The best shape of cluster for the t–J model on the pyrochlore lattice at n = 1/4

Spin-½ electrons move on an infinite three-dimensional lattice with sites A, B, C and D in each cell, and the operators c are projected so that no site is doubly occupied. Each cell's bonds, with the far end's cell offset in brackets, are A–B, A–C, A–D, B–C, B–D, C–D, B–A(1,0,0), C–A(0,1,0), D–A(0,0,1), B–D(1,0,−1), B–C(1,−1,0), C–D(0,1,−1). Each site has six bonds.

  H = Σ_bonds [−t T_ij + J(S_i·S_j − (1/4) n_i n_j)],

with T_ij = Σ_σ (c†_iσ c_jσ + h.c.), n_i = n_i↑ + n_i↓ and S_i the spin at i. Here t = 1 and J = 1. There are n = 1/4 electrons per site, or 1 per cell, and e is the ground-state energy per site.

Which of these clusters of six sites gives the highest lower bound on e? Sites are named by position, so B100 is site B of cell (1,0,0).
  (a) A001 B001 B010 D010 C100 D100
  (b) A001 B001 C001 B010 D010 C100
  (c) A011 B011 A101 C101 A110 D110
  (d) B001 C001 B010 D010 C100 D100
  (e) A001 B001 C001 B010 D010 A011
  (f) A001 B001 C001 A010 B010 D010
  (g) A000 B000 C000 D000 A001 B001
  (h) A000 B000 C000 D000 A001 A010
  (i) A001 B001 C001 D001 D010 A011

Bounds are rounded outwards (lower ones down, upper ones up), and a tiny safety margin can shift even round values. Gaps come from the printed numbers.

Averaging a ground state over the lattice's symmetries keeps its energy and gives equivalent terms equal means. All sites are equivalent. So if a cluster operator h has the same total coefficient, for each type of term, as one cell of H − μ Σ n_i, then 4e − μ = ⟨h⟩, which is at least the lowest level λ of h over all sectors of particle number and Sᶻ. Each bound has its own best μ, and a cluster's means refer to a mixture of the lowest states of h with the right density. A cell has twelve bonds, so with the sites numbered as listed, equal weights are:
cluster | bonds | shape | weight of a bond | of a site
(a) | 12 26 34 35 56 | path | 12/5 | 2/3
(b) | 12 13 23 35 45 46 | triangle, three dangling sites | 2 | 2/3
(c) | 12 24 26 34 46 56 | triangle, three dangling sites | 2 | 2/3
(d) | 12 16 24 34 35 56 | 6-ring | 2 | 2/3
(e) | 12 13 23 35 36 45 56 | two triangles, one dangling site | 12/7 | 2/3
(f) | 12 13 23 36 45 46 56 | two triangles | 12/7 | 2/3
(g) | 12 13 14 23 24 34 45 56 | four triangles, two dangling sites | 3/2 | 2/3
(h) | 12 13 14 23 24 34 36 45 | four triangles, two dangling sites | 3/2 | 2/3
(i) | 12 13 14 23 24 34 35 36 56 | five triangles | 4/3 | 2/3

Upper bounds come from trial states. Uncorrelated sites, filled at random, have energy −3/64. A Fermi sea with one fixed spin direction on each site (a net spin of 0.12 per site) gives e ≤ −0.9486. Separate rods holding 17/24 of the bonds, in matrix-product states of bond dimension 50, give e ≤ −0.8761. A gap is the distance from a lower bound to −0.9486, relative to the energy −3/64 + 0.9486 ≈ 0.9017 gained over the uncorrelated sites.

Each bound is at its best μ. N lists the particle numbers in one optimal mixture, with uncertified probabilities.
cluster | equal weights | optimized weights | gap | N | seconds
(a) | −1.5093 | −1.4279 | 53% | 1 (0.50), 2 (0.50) | <0.1
(b) | −1.5187 | −1.4188 | 52% | 1 (0.50), 2 (0.50) | <0.1
(c) | −1.6164 | −1.4100 | 51% | 1 (0.50), 2 (0.50) | <0.1
(d) | −1.4185 | −1.4185 | 52% | 1 (0.50), 2 (0.50) | <0.1
(e) | −1.5328 | −1.4072 | 51% | 1 (0.50), 2 (0.50) | 0.2
(f) | −1.4598 | −1.4109 | 51% | 1 (0.50), 2 (0.50) | 0.1
(g) | −1.5673 | −1.4063 | 51% | 1 (0.50), 2 (0.50) | 0.1
(h) | −1.6057 | −1.4037 | 50% | 1 (0.50), 2 (0.50) | 0.1
(i) | −1.4869 | −1.4020 | 50% | 1 (0.50), 2 (0.50) | 0.1

Cluster (i) is best after optimization, while with equal weights (d) is best. Reweighting helps (c) most, by 0.2064.

The weights of (a), at μ = −5.03, round to
  h = −2.99(T_12 + T_34)/2 − 5.63(T_26 + T_35)/2 − 3.38 T_56 + 4.02(S_1·S_2 + S_3·S_4)/2 + 5.14(S_2·S_6 + S_3·S_5)/2 + 2.84 S_5·S_6 − 0.16(n_1 n_2 + n_3 n_4)/2 − 1.66(n_2 n_6 + n_3 n_5)/2 − 1.18 n_5 n_6 + 2.38(n_1 + n_4)/2 + 7.25(n_2 + n_3)/2 + 10.49(n_5 + n_6)/2.
With 0, 1, 2, … electrons the lowest levels are about 0.00, −0.681, −0.681, 0.15, 1.81, 5.53, 11.29. The proved minimum gives e ≥ [−0.6814 − 5.03]/4 ≥ −1.4279.

The weights of (h), at μ = −4.8, round to
  h = −12(T_36 + T_45)/2 + 0.01(S_1·S_3 + S_1·S_4 + S_2·S_3 + S_2·S_4)/4 + 11.99(S_3·S_6 + S_4·S_5)/2 + 0.82 n_1 n_2 + 6.4(n_1 n_3 + n_1 n_4 + n_2 n_3 + n_2 n_4)/4 + 3.25 n_3 n_4 − 13.47(n_3 n_6 + n_4 n_5)/2 − 1.63(n_1 + n_2)/2 + 9.42(n_3 + n_4)/2 + 11.41(n_5 + n_6)/2.
The levels are about 0.00, −0.815, −0.816, −0.20, 1.06, 3.41, 7.21. The proved minimum gives e ≥ [−0.8163 − 4.8]/4 ≥ −1.4041. A separate certificate, not shown, has less rounded coefficients, and its own minimum over all particle numbers gives −1.4037.

For (i), at μ = −4.8, h is the sum over rows of the coefficient times the average of the operators.
operators | equal share | mean at equal shares (uncertified) | optimized coefficient, rounded
T_ij, total −12:
  T_12, T_14, T_24 | 1/3 | 0.50 | −0.07
  T_13, T_23, T_34 | 1/3 | 0.53 | −0.36
  T_35, T_36 | 2/9 | 0.39 | −15.09
  T_56 | 1/9 | 0.24 | 3.52
S_i·S_j, total 12:
  S_1·S_2, S_1·S_4, S_2·S_4 | 1/3 | −0.03 | −0.26
  S_1·S_3, S_2·S_3, S_3·S_4 | 1/3 | −0.05 | −1.43
  S_3·S_5, S_3·S_6 | 2/9 | −0.01 | 14.38
  S_5·S_6 | 1/9 | −0.003 | −0.69
n_i n_j, total −3:
  n_1 n_2, n_1 n_4, n_2 n_4 | 1/3 | 0.04 | 2.06
  n_1 n_3, n_2 n_3, n_3 n_4 | 1/3 | 0.07 | 5.43
  n_3 n_5, n_3 n_6 | 2/9 | 0.02 | −16.92
  n_5 n_6 | 1/9 | 0.004 | 6.43
n_i, total 19.2:
  n_1, n_2, n_4 | 1/2 | 0.29 | −1.91
  n_3 | 1/6 | 0.40 | 13.78
  n_5, n_6 | 1/3 | 0.12 | 7.33
The levels are about 0.00, −0.808, −0.810, −0.57, 0.19, 2.36, 8.56. The proved minimum gives e ≥ [−0.8097 − 4.8]/4 ≥ −1.4025. A separate certificate with less rounded coefficients gives −1.4020. Equal weights let ⟨T_13⟩ exceed ⟨T_56⟩ by 0.29, and the optimum brings both to about 0.44.

The gap 0.4534 of (i) splits among the terms of H by the difference of their uncertified means:
term | coefficient per site | mean in the bound | in the best trial state | part of the gap
T_ij | −3 | 0.43536 | 0.31623 | 0.357
S_i·S_j | 3 | −0.02395 | 0.00937 | 0.100
n_i n_j | −0.75 | 0.03204 | 0.03750 | −0.004

Two shapes can share H, each adding its own λ. Pairing (i) with (a), (b), (c), (d), (e), (f), (g) or (h) gains nothing at this precision.

Result: −1.4020 ≤ e ≤ −0.9486, a gap of 50%. The lower bound comes from the separate certificate for cluster (i).

With J tripled, the optimized bounds become (a) −1.6810, (b) −1.6615, (c) −1.6559, (d) −1.6810, (e) −1.6530, (f) −1.6559, (g) −1.6504, (h) −1.6511 and (i) −1.6501, so the lead is unchanged.